A ground-state mean from energy bounds: the Ising model in a tilted field on an open chain of three sites

Each site has a spin ½ with Pauli matrices X, Y, Z, and a string is a product of these. Enclose ⟨O⟩ in any ground state, for
  (a) H = −Z₁Z₂ − Z₂Z₃ − X₁ − X₂ − X₃ − Z₁ − Z₂ − Z₃
    O = Z₁ + Z₂ + Z₃
  (b) H = −2Z₁Z₂ − 2Z₂Z₃ − X₁ − X₂ − X₃ − 2Z₁ − Z₂ − 2Z₃
    O = X₁ + X₂ + X₃
  (c) H = Z₁Z₂ + Z₂Z₃ − 5X₁ − 4X₂ − 5X₃ − Z₁ − Z₂ − Z₃
    O = Z₁ + Z₂ + Z₃

Bounds are rounded outwards (lower ones down, upper ones up). Percentages come from the rounded numbers as printed.

(a) For an upper bound, take these blocks side by side (unnormalized, with Z = 1 on ↑):
  4|↑⟩ + |↓⟩ on site 1, with ⟨X₁⟩ = 8/17, ⟨Z₁⟩ = 15/17
  5|↑⟩ + |↓⟩ on site 2, with ⟨X₂⟩ = 5/13, ⟨Z₂⟩ = 12/13
  4|↑⟩ + |↓⟩ on site 3, with ⟨X₃⟩ = 8/17, ⟨Z₃⟩ = 15/17
A term's mean is the product of its parts' means in the blocks. This gives ⟨H⟩ = −(15/17)·(12/13) − (12/13)·(15/17) − 8/17 − 5/13 − 8/17 − 15/17 − 12/13 − 15/17 = −1247/221 ≤ −5.6425.

If K = H + λO has ⟨K⟩ ≥ L in every state, then in a ground state λ⟨O⟩ is at least L minus the trial energy.

For λ = 1/2, K = −Z₁Z₂ − Z₂Z₃ − X₁ − X₂ − X₃ − (1/2)Z₁ − (1/2)Z₂ − (1/2)Z₃. On any set of mutually anticommuting strings P, Σ⟨P⟩² ≤ 1, because the operator Σ⟨P⟩P has the mean Σ⟨P⟩² and squares to that same number. These inequalities can be added with weights. The weighted sets
  3 × {X₁, Z₁}
  3 × {X₂, Z₂}
  4 × {Z₁Z₂, X₁}
  2 × {Z₁Z₂, X₂}
  3 × {X₃, Z₃}
  2 × {Z₂Z₃, X₂}
  4 × {Z₂Z₃, X₃}
add up to 6⟨Z₁Z₂⟩² + 6⟨Z₂Z₃⟩² + 7⟨X₁⟩² + 7⟨X₂⟩² + 7⟨X₃⟩² + 3⟨Z₁⟩² + 3⟨Z₂⟩² + 3⟨Z₃⟩² ≤ 21. By Cauchy–Schwarz, with each squared coupling divided by its coefficient in that sum,
  ⟨K⟩² ≤ 21·(1/6 + 1/6 + 1/7 + 1/7 + 1/7 + (1/4)/3 + (1/4)/3 + (1/4)/3) = 85/4,
so ⟨O⟩ ≥ (−√(85/4) + 5.6425)/(1/2) ≥ 2.065.

For λ = −3/2, K = −Z₁Z₂ − Z₂Z₃ − X₁ − X₂ − X₃ − (5/2)Z₁ − (5/2)Z₂ − (5/2)Z₃. The weighted sets
  5 × {X₁, Z₁}
  5 × {X₂, Z₂}
  1 × {Z₁Z₂, X₁}
  1 × {Z₁Z₂, X₂}
  5 × {X₃, Z₃}
  1 × {Z₂Z₃, X₂}
  1 × {Z₂Z₃, X₃}
add up to 2⟨Z₁Z₂⟩² + 2⟨Z₂Z₃⟩² + 6⟨X₁⟩² + 7⟨X₂⟩² + 6⟨X₃⟩² + 5⟨Z₁⟩² + 5⟨Z₂⟩² + 5⟨Z₃⟩² ≤ 19. By Cauchy–Schwarz,
  ⟨K⟩² ≤ 19·(1/2 + 1/2 + 1/6 + 1/7 + 1/6 + (25/4)/5 + (25/4)/5 + (25/4)/5) = 8341/84,
so ⟨O⟩ ≤ (√(8341/84) − 5.6425)/(3/2) ≤ 2.882.

Hence 2.065 ≤ ⟨O⟩ ≤ 2.882, which is 14% of [−3, 3]. Numerically (uncertified) ⟨O⟩ ≈ 2.701.

(b) For an upper bound, take these blocks side by side:
  7|↑⟩ + |↓⟩ on site 1, with ⟨X₁⟩ = 7/25, ⟨Z₁⟩ = 24/25
  7|↑↑⟩ + |↑↓⟩ + |↓↑⟩ on sites 2 and 3, with ⟨X₂⟩ = ⟨X₃⟩ = 14/51, ⟨Z₂⟩ = ⟨Z₃⟩ = 49/51, ⟨Z₂Z₃⟩ = 47/51
This gives ⟨H⟩ = −2·(24/25)·(49/51) − 2·(47/51) − 7/25 − 14/51 − 14/51 − 2·(24/25) − 49/51 − 2·(49/51) ≤ −9.3192.

For λ = 1/2, K = −2Z₁Z₂ − 2Z₂Z₃ − (1/2)X₁ − (1/2)X₂ − (1/2)X₃ − 2Z₁ − Z₂ − 2Z₃. The weighted sets
  2 × {X₁, Z₁}
  1 × {X₂, Z₂}
  1 × {Z₁Z₂, X₁}
  1 × {Z₁Z₂, X₂}
  2 × {X₃, Z₃}
  1 × {Z₂Z₃, X₂}
  1 × {Z₂Z₃, X₃}
add up to 2⟨Z₁Z₂⟩² + 2⟨Z₂Z₃⟩² + 3⟨X₁⟩² + 3⟨X₂⟩² + 3⟨X₃⟩² + 2⟨Z₁⟩² + ⟨Z₂⟩² + 2⟨Z₃⟩² ≤ 9. By Cauchy–Schwarz,
  ⟨K⟩² ≤ 9·(4/2 + 4/2 + (1/4)/3 + (1/4)/3 + (1/4)/3 + 4/2 + 1 + 4/2) = 333/4,
so ⟨O⟩ ≥ (−√(333/4) + 9.3192)/(1/2) ≥ 0.390.

For λ = −1/2, K = −2Z₁Z₂ − 2Z₂Z₃ − (3/2)X₁ − (3/2)X₂ − (3/2)X₃ − 2Z₁ − Z₂ − 2Z₃. The weighted sets
  2 × {X₁, Z₁}
  1 × {X₂, Z₂}
  1 × {Z₁Z₂, X₁}
  1 × {Z₁Z₂, X₂}
  2 × {X₃, Z₃}
  1 × {Z₂Z₃, X₂}
  1 × {Z₂Z₃, X₃}
add up to 2⟨Z₁Z₂⟩² + 2⟨Z₂Z₃⟩² + 3⟨X₁⟩² + 3⟨X₂⟩² + 3⟨X₃⟩² + 2⟨Z₁⟩² + ⟨Z₂⟩² + 2⟨Z₃⟩² ≤ 9. By Cauchy–Schwarz,
  ⟨K⟩² ≤ 9·(4/2 + 4/2 + (9/4)/3 + (9/4)/3 + (9/4)/3 + 4/2 + 1 + 4/2) = 405/4,
so ⟨O⟩ ≤ (√(405/4) − 9.3192)/(1/2) ≤ 1.487.

Hence 0.390 ≤ ⟨O⟩ ≤ 1.487, which is 18% of [−3, 3]. Numerically ⟨O⟩ ≈ 0.698.

(c) For an upper bound, take the state:
  7|↑↑↑⟩ + 6|↑↑↓⟩ + 7|↑↓↑⟩ + 5|↑↓↓⟩ + 6|↓↑↑⟩ + 6|↓↑↓⟩ + 5|↓↓↑⟩ + 4|↓↓↓⟩ on sites 1, 2 and 3, with ⟨X₁⟩ = ⟨X₂⟩ = ⟨X₃⟩ = 133/136, ⟨Z₁⟩ = ⟨Z₃⟩ = 23/136, ⟨Z₂⟩ = 21/136, ⟨Z₁Z₂⟩ = ⟨Z₂Z₃⟩ = −5/68
This gives ⟨H⟩ = −5/68 − 5/68 − 5·(133/136) − 4·(133/136) − 5·(133/136) − 23/136 − 21/136 − 23/136 = −1949/136 ≤ −14.3308.

For λ = 1, K = Z₁Z₂ + Z₂Z₃ − 5X₁ − 4X₂ − 5X₃. The weighted sets
  5 × {Z₁Z₂, X₁}
  2 × {Z₁Z₂, X₂}
  2 × {Z₂Z₃, X₂}
  5 × {Z₂Z₃, X₃}
add up to 7⟨Z₁Z₂⟩² + 7⟨Z₂Z₃⟩² + 5⟨X₁⟩² + 4⟨X₂⟩² + 5⟨X₃⟩² ≤ 14. By Cauchy–Schwarz,
  ⟨K⟩² ≤ 14·(1/7 + 1/7 + 25/5 + 16/4 + 25/5) = 200,
so ⟨O⟩ ≥ (−√200 + 14.3308) ≥ 0.188.

For λ = −3/2, K = Z₁Z₂ + Z₂Z₃ − 5X₁ − 4X₂ − 5X₃ − (5/2)Z₁ − (5/2)Z₂ − (5/2)Z₃. The weighted sets
  3 × {X₁, Z₁}
  3 × {X₂, Z₂}
  1 × {Z₁Z₂, X₁}
  3 × {X₃, Z₃}
  1 × {Z₂Z₃, X₃}
add up to ⟨Z₁Z₂⟩² + ⟨Z₂Z₃⟩² + 4⟨X₁⟩² + 3⟨X₂⟩² + 4⟨X₃⟩² + 3⟨Z₁⟩² + 3⟨Z₂⟩² + 3⟨Z₃⟩² ≤ 11. By Cauchy–Schwarz,
  ⟨K⟩² ≤ 11·(1 + 1 + 25/4 + 16/3 + 25/4 + (25/4)/3 + (25/4)/3 + (25/4)/3) = 3443/12,
so ⟨O⟩ ≤ (√(3443/12) − 14.3308)/(3/2) ≤ 1.739.

Hence 0.188 ≤ ⟨O⟩ ≤ 1.739, which is 26% of [−3, 3]. Numerically ⟨O⟩ ≈ 0.480.